Casimir bounds for Ni₅Mn as a 6-site fragment of the triangular lattice

Site 1 is Mn²⁺ (s = 5/2); sites 2…6 are Ni²⁺ (s = 1). H = Σ J Sᵢ·Sⱼ over 7 bonds (model values, cm⁻¹):
J = 20 on 5–6
J = 12 on 1–4
J = 8 on 1–2, 1–3
J = −8 on 2–4, 3–4, 4–5
Bound E₀, the lowest of its 1458 energies, by splitting H into solvable pieces.

Bounds are rounded outwards (lower ones down, upper ones up). Gaps, the slack and its shares come from the printed numbers.

If H is a sum of pieces, E₀ is at least the sum of their lowest eigenvalues. S(A) sums the spins on the sites A, so S(A)² = Σ s(s+1) + 2Σ Sᵢ·Sⱼ. Two such spins of sizes a and b, coupled to c (written a ⊗ b → c), have S(A)·S(B) = [c(c+1) − a(a+1) − b(b+1)]/2. Images are under (2 3).

Minimizing each bond, E₀ ≥ −2×8×1×(5/2 + 1) − 12×1×(5/2 + 1) − 3×8×1×1 − 20×1×(1 + 1) = −162. That would need S₁·S(2,3,4) = −3×3.5 = −10.5, below its minimum −10.

A star is a site with some of its neighbours. A linear program shares the couplings among stars:
  8 S₁·S(2,3,4) ≥ −8×(5/2)×(3 + 1) = −80
  4 S₁·S₄ ≥ −4×1×(5/2 + 1) = −14
  −8 S₂·S₄ ≥ −8×1×1 = −8; likewise S₃·S₄
  −8 S₄·S₅ ≥ −8×1×1 = −8
  20 S₅·S₆ ≥ −20×1×(1 + 1) = −40
Pairs in several pieces get their full J: 8 + 4 = 12 on 1–4 (and pairs equivalent by symmetry). So E₀ ≥ −80 − 14 − 2×8 − 8 − 40 = −158. Triangles such as S(1,2,4)² gain nothing. Bicliques such as S(1,4)·S(2,3) gain nothing.

Any state's mean energy bounds E₀ from above. A collinear state with 2, 3, 4, 5 down satisfies every bond and gives −30 − 3×20 − 3×8 = −114. In a coupled state Sᵢ acts as gᵢS(A) (projection theorem), with g = 1 at first. Joining A to B adds the energy K times the product S(A)·S(B), where K = Σ J gᵢgⱼ over the bonds between them:
  Align S(2,3,4) to 3: g = 1/3, inner bonds −2×8×1 = −16.
  S₅ with S₆, 1 ⊗ 1 → 0: product (0 − 2 − 2)/2 = −2, K = 20, energy −40.
  S₁ with S(2,3,4), 5/2 ⊗ 3 → 1/2: product (0.75 − 8.75 − 12)/2 = −10, K = 2×8×(1/3) + 12×(1/3) = 28/3, energy −280/3.
So E₀ ≤ −16 − 40 − 280/3 = −448/3, with S = 1/2 carried by S(1,2,3,4).

method | certified E₀ | relative gap to −151.50
7 bonds | ≥ −162.00 | 6.9%
+ 18 stars | ≥ −158.00 | 4.3%
+ 2 triangles | ≥ −158.00 | 4.3%
+ 1 biclique | ≥ −158.00 | 4.3%
+ mixtures of S(A)², S(B)², S(A)·S(B) (<0.1 s) | ≥ −158.00 | 4.3%
SDP, ⟨O†O⟩ ≥ 0 for O linear in the spins (11 moments, <0.1 s) | ≥ −205.14 | 35%
SDP, O quadratic (87 moments, <0.1 s) | ≥ −151.78 | 0.18%
collinear | ≤ −114.00 | 25%
coupled | ≤ −149.33 | 1.4%
diagonalization (blocks ≤ 51, <0.1 s) | −151.51 to −151.50 | 0

Uncertified ⟨Sᵢ·Sⱼ⟩, averaged over images, in the ground state (coupled state in brackets): −3.31 (−3.33) on 1–2, −3.34 (−3.33) on 1–4, 0.99 (1.00) on 2–4, 0.47 (0.00) on 4–5, −1.94 (−2.00) on 5–6. The last split's slack, −151.5 + 158 = 6.5, divides among its pieces by how far their means in that state (from unrounded correlations) exceed their minima:
piece | mean | minimum | share with images
−8 S₄·S₅ | −3.76 | −8 | 65%
20 S₅·S₆ | −38.8 | −40 | 18%
4 S₁·S₄ | −13.38 | −14 | 10%
8 S₁·S(2,3,4) | −79.65 | −80 | 5%
−8 S₂·S₄ | −7.959 | −8 | 1%
Rounding makes the shares total 99%.

Diagonalization finds S = 1/2 for the ground state. It puts other total spins, led by 3/2, above −138.83, so at least 12.67 cm⁻¹ higher.